Second-order bounds on the dipole moment μ_z of sulfine

Sulfine, H₂CSO, has a symmetric H₂C–S unit in the yz plane, with z pointing from C to S, and O turned about z by τ from the +y side. It has C–H = 1.09 Å, C–S = 1.62 Å, S–O = 1.50 Å, ∠HCS = 119°, ∠CSO = 114° and τ = 0°. Ĥ is the Coulomb Hamiltonian of 8 electrons (24 more are frozen) in 8 orbitals: 2a″² 12a′² 13a′² 3a″² of Hartree–Fock (RHF) in cc-pVDZ, and the span of their 4 most occupied MP2 natural virtuals. Its rounded integrals define a finite-basis problem, not the continuum one. Energies are in Eh, with totals counted from E(RHF) = −511.333 Eh. The Fock levels are 2a″ −0.560 (47% on S), 12a′ −0.534 (51% on O), 13a′ −0.422 (62% on O), 3a″ −0.370 (45% on C), 4a″ 0.105 (47% on C), 14a′ 0.515 (57% on S), 15a′ 0.708 and 5a″ 1.054. Percentages are uncertified weights of orbitals on sets of like atoms and, below, of vectors in excitations i → a of the RHF determinant (only the largest are listed).

ψ is the lowest of 900 ¹A′ states (in Cs), and A is the dipole moment μ_z, Σqz over all charges q, about the centre of nuclear charge (in D). Operators are projected on these states. Enclose ⟨A⟩ in ψ with a width quadratic in the error of the trial states φ: configuration interaction truncated by excitation rank. A sharp floor under the second level may be used. Bounds are rounded outwards. Widths are taken from the printed bounds; other table entries, intermediate steps and diagnostics use unrounded values.

As exceptions, shares of the width and ratios quoted in the text come from the printed numbers. The bound s on the sine of φ's angle to ψ is rounded up.

The one-electron matrix of A has the rounded eigenvalues −4.33, −4.25, −3.53, −3.14, −0.86, −0.75, −0.19, 6.18, and the frozen electrons add 7.56. Filling the unrounded ones from either end with 4 pairs gives A₋ = −23 ≤ A ≤ A₊ = 16.4. The second ¹A′ level (60% 3a″ → 4a″), rounded down, is β = 0.160. A verified Cholesky factorization of Ĥ − β plus a rank-one term proves that only ψ lies below it (this step needs the whole matrix, and is not timed below). Let E and a be the means in φ, r = (Ĥ − E)φ, σ = ‖r‖ and f = (A − a)φ. By Temple and Eckart, the sine of φ's angle to ψ is at most s = σ/√(σ² + (β − E)²).

For x ⊥ φ, subtracting [Ĥ, |x⟩⟨φ| − |φ⟩⟨x|] from A leaves ⟨A⟩ unchanged since ψ is an eigenstate (the hypervirial theorem). In φ, the mean becomes a′ = a − 2⟨r, x⟩ and the spread ρ = ‖f − Kx‖, where K is Ĥ − E projected off φ. Splitting ψ along and across φ then puts ⟨A⟩ between a′ ∓ 2sρ + s²(A∓ − a′ ∓ 2σ‖x‖), and solving Kx ≈ f removes the term linear in s.

CISDTQ5 has E = −0.1025 and σ = 0.01705, so s = 0.01705/√(0.01705² + 0.2625²) ≈ 0.0649. It has a = −2.559, ‖f‖ = 4.808 and ⟨r, f⟩ = −1.66×10⁻⁵. On f, K has mean 0.56019 and root mean square 0.64229, so the best multiple is x = (0.56019/0.64229²) f = 1.36 f, with ρ = 4.808×√(1 − (0.56019/0.64229)²) ≈ 2.35. With x minimizing ρ among m vectors f, Kf, …:
m | ms | ρ | ‖x‖ | a′ | 2sρ | lower | upper
0 | – | 4.81 | 0 | −2.559 | 0.623 | −3.3 | −1.8
1 | 2 | 2.35 | 6.53 | −2.559 | 0.305 | −2.96 | −2.17
2 | 4 | 1.42 | 9.48 | −2.560 | 0.185 | −2.84 | −2.29
4 | 6 | 0.623 | 11.4 | −2.560 | 0.0807 | −2.73 | −2.39
8 | 9 | 0.164 | 12.2 | −2.560 | 0.0213 | −2.67 | −2.45
16 | 13 | 0.00249 | 12.3 | −2.560 | 0.000323 | −2.65 | −2.47
32 | 20 | 1.15×10⁻⁷ | 12.3 | −2.560 | 1.49×10⁻⁸ | −2.65 | −2.47

At m = 16 the bounds are −2.560 − 0.000323 − 0.00420×(20.44 + 0.42) and −2.560 + 0.000323 + 0.00420×(18.96 + 0.42). The two terms in ρ are then 0.36% of the width, against 83% at m = 0. The last x is 89% 3a″ → 4a″, and its largest contributions to a′ − a are 0.00015 (2a″ 12a′² 13a′² 3a″ → 4a″ 14a′² 15a′² 5a″), 0.00012 (12a′² 13a′² 3a″² → 4a″² 14a′² 15a′²) and −0.00011 (2a″² 12a′ 13a′² 3a″ → 4a″² 14a′ 15a′² 5a″).

Diagonalization gives −2.5595, from which these errors are counted. Each row uses the first m within 15% of its best width, and the last column divides its width by 0.219, the distance from RHF's −2.779 to the uncertified true −2.560 (A₋ or A₊ marks a bound no better than that):
φ | dimension | σ | s | error of a | of the last a′ | width at m = 0 | m used | lower | upper | relative width
RHF | 1 | 0.409 | 0.932 | −0.22 | 0.44 | 39 | 0 | A₋ | A₊ | 180
CISD | 81 | 0.140 | 0.481 | 0.046 | −0.0039 | 20 | 4 | −9 | 4 | 59
CISDT | 289 | 0.122 | 0.428 | −0.0091 | 0.00083 | 17 | 8 | −7.1 | 1.7 | 40
CISDTQ | 611 | 0.0270 | 0.103 | 0.0030 | −0.00013 | 2.5 | 16 | −2.79 | −2.35 | 2.0
CISDTQ5 | 819 | 0.0171 | 0.0649 | 0.00026 | 2.8×10⁻⁶ | 1.5 | 16 | −2.65 | −2.47 | 0.82
CISDTQ56 | 891 | 0.00170 | 0.00649 | 4.0×10⁻⁶ | 2.0×10⁻⁷ | 0.14 | 16 | −2.5605 | −2.5587 | 0.0082

For RHF the commutator gains less than 15%. From CISD to CISDTQ56, s falls 74-fold, the plain width 140-fold and the corrected one 7200-fold. The RHF value, −2.77897, is first excluded by CISDTQ5, and CISDTQ56 proves that correlation in this space raises ⟨A⟩ by 0.2184 to 0.2203 D. ⟨A⟩ is negative, as CISDTQ is the first to prove. Of the uncertified shift, 0.219, changes of occupation (chiefly 2a″ −0.029, 13a′ −0.022, 3a″ −0.119, 4a″ +0.134 and 15a′ +0.023) supply 0.139. The other 0.080 is off-diagonal, A_pq times the density matrix, with its largest terms from 3a″–4a″ (2×3.78×0.0610 ≈ 0.46), 2a″–4a″ (2×0.999×(−0.0867) ≈ −0.17) and 12a′–14a′ (2×1.40×(−0.0395) ≈ −0.11).

Changing C–S from 1.62 Å, with new orbitals, CISDTQ56 gives:
C–S | RHF | range | s | m | ρ | a′ | lower | upper
1.40 Å | −2.9 | [−22, 13.4] | 0.0044 | 16 | 0.00085 | −2.83919 | −2.83956 | −2.83886
1.90 Å | −2.95 | [−23.8, 23.3] | 0.012 | 16 | 0.0032 | −2.2292 | −2.2322 | −2.2257
2.20 Å | −4.39 | [−24.2, 28.1] | 0.028 | 16 | 0.011 | −1.909 | −1.927 | −1.884

So ⟨A⟩ rises at each step from 1.40 Å to 2.20 Å.